The scattering length of the potential e^(−r) + 2e^(−6r) in the s wave, bounded by its Born series

In the continuum in three dimensions, H = −∇² + g v(r) (ħ = 1, mass ½), with v(r) = e^(−r) + 2e^(−6r). At zero energy and ℓ = 0 the radial function R approaches 1 − a/r. How tightly do N Born terms confine a at g = 2 and g = −1.29, and what changes with v multiplied by e^(−r)?

Bounds are rounded outwards (lower ones down, upper ones up), as is the limit on the eigenvalues x, but coefficients in formulas go to the nearest. Percentages, except shares of μ, come from the printed numbers.

Expand r R = Σ(−g)ⁿfₙ from the free solution f₀ = r. Later orders are bounded and solve −fₙ₊₁″ = v fₙ with fₙ₊₁(0) = 0. Then a = m₀g − m₁g² + m₂g³ − …, with mₙ = fₙ₊₁(∞).

v f₀ = r e^(−r) + 2r e^(−6r)
f₁ = 109/54 − (2 + r)e^(−r) − (1/54 + r/18)e^(−6r)
m₀ = 109/54 ≈ 2.018519
v f₁ = 109e^(−r)/54 − (2 + r)e^(−2r) + 109e^(−6r)/27 − (217/54 + 37r/18)e^(−7r) − (1/27 + r/9)e^(−12r)
f₂ = 3430715/2667168 − 109e^(−r)/54 + (3/4 + r/4)e^(−2r) − 109e^(−6r)/972 + (1741/18522 + 37r/882)e^(−7r) + (1/2592 + r/1296)e^(−12r)
m₁ = 3430715/2667168 ≈ 1.286276
m₂ ≈ 0.8969416, m₃ ≈ 0.6338749, m₄ ≈ 0.4490548, m₅ ≈ 0.3182733, m₆ ≈ 0.2256015

These are moments of a positive measure μ on the eigenvalues x of the Birman–Schwinger kernel K = √v (−∇²)⁻¹ √v, and a = ∫ g dμ/(1 + gx). Here Tr K = 19/18 ≈ 1.0556 and Tr K² = 16789/31752 ≈ 0.52875, which exceeds each x², so 0 < x < 1/1.37. For g > −1.37, Jensen's inequality for dμ shows that (109g/54)/(1 + 0.637238g) is below a for repulsion and above it for attraction. For x dμ it gives a ≤ 109g/54 − 1.28628g²/(1 + 0.697316g). For (1 − 1.37x)dμ, whose mean is (m₁ − 1.37m₂)/(m₀ − 1.37m₁) ≈ 0.224198, it gives a ≥ 0.369951g/(1 + 0.224198g) + 1.64857g/(1 + 100g/137). With m₀m₂ − m₁² ≈ 0.15599, m₀m₃ − m₁m₂ ≈ 0.12577 and m₁m₃ − m₂² ≈ 0.010834, the two-point Gauss rule sharpens the first formula to (109g/54 + 0.341277g²)/(1 + 0.806311g + 0.0694553g²). Decimals are shown rounded, while these formulas, the Born sums and the bounds use unrounded ones. The tables use such rules for N moments, fixing nodes at the ends of the range as needed (Radau, Lobatto), and gaps are relative to a as found by direct integration.

At g = 2 the series diverges, its radius being below m₀/m₁ ≈ 1.569:
N | Born sum | lower | upper | gap
1 | 4.037 | 1.64 | 4.04 | 128%
2 | −1.108 | 1.774 | 1.946 | 9.2%
3 | 6.067 | 1.851 | 1.889 | 2.0%
4 | −4.075 | 1.86896 | 1.8770 | 0.43%
5 | 10.30 | 1.86936 | 1.869888 | 0.028%
6 | −10.07 | 1.8698171 | 1.869857 | 0.0021%
Direct integration (uncertified) gives 1.8698192, so the upper bound has 89% of the slack at N = 4.

At g = −1.29 the sector has no bound state, since 1.29 < 1.37:
N | Born sum | lower | upper | gap
1 | −2.604 | −44.6 | −2.6 | 155%
2 | −4.744 | −39.3 | −14.6 | 91%
3 | −6.670 | −37.1 | −23.9 | 49%
4 | −8.425 | −35.0 | −26.98 | 30%
5 | −10.03 | −29.2 | −27.154 | 7.5%
6 | −11.50 | −27.32 | −27.16521 | 0.57%
7 | −12.84 | −27.1696 | −27.1654705 | 0.015%
Direct integration (uncertified) gives −27.1654788, so the four-term sum misses by 69% and the Gauss rule by 0.68%.

With v multiplied by e^(−r):
v f₀ = r e^(−2r) + 2r e^(−7r)
f₁ = 359/1372 − (1/4 + r/4)e^(−2r) − (4/343 + 2r/49)e^(−7r)
m₀ = 359/1372 ≈ 0.2616618
m₁ ≈ 0.04467900, m₂ ≈ 0.008422809, m₃ ≈ 0.001613118
Now Tr K = 57/196 ≈ 0.29082 and Tr K² = 243569/6223392 ≈ 0.039138, so 0 < x < 1/5. For g > −5, 0.0575562g/(1 + 0.0670280g) + 0.204106g/(1 + g/5) ≤ a ≤ 359g/1372 − 0.0446790g²/(1 + 0.188518g). At g = 2 that is 0.39308 ≤ a ≤ 0.39355, around the integrated 0.3933431, a gap of 0.12% instead of 2.0%. The Gauss rule (359g/1372 + 0.0129764g²)/(1 + 0.220343g + 0.00543415g²) gives a ≥ 0.3933398. Numerically, the largest x is 1/5.201 instead of 1/1.411, and its share of μ 87% instead of 88%.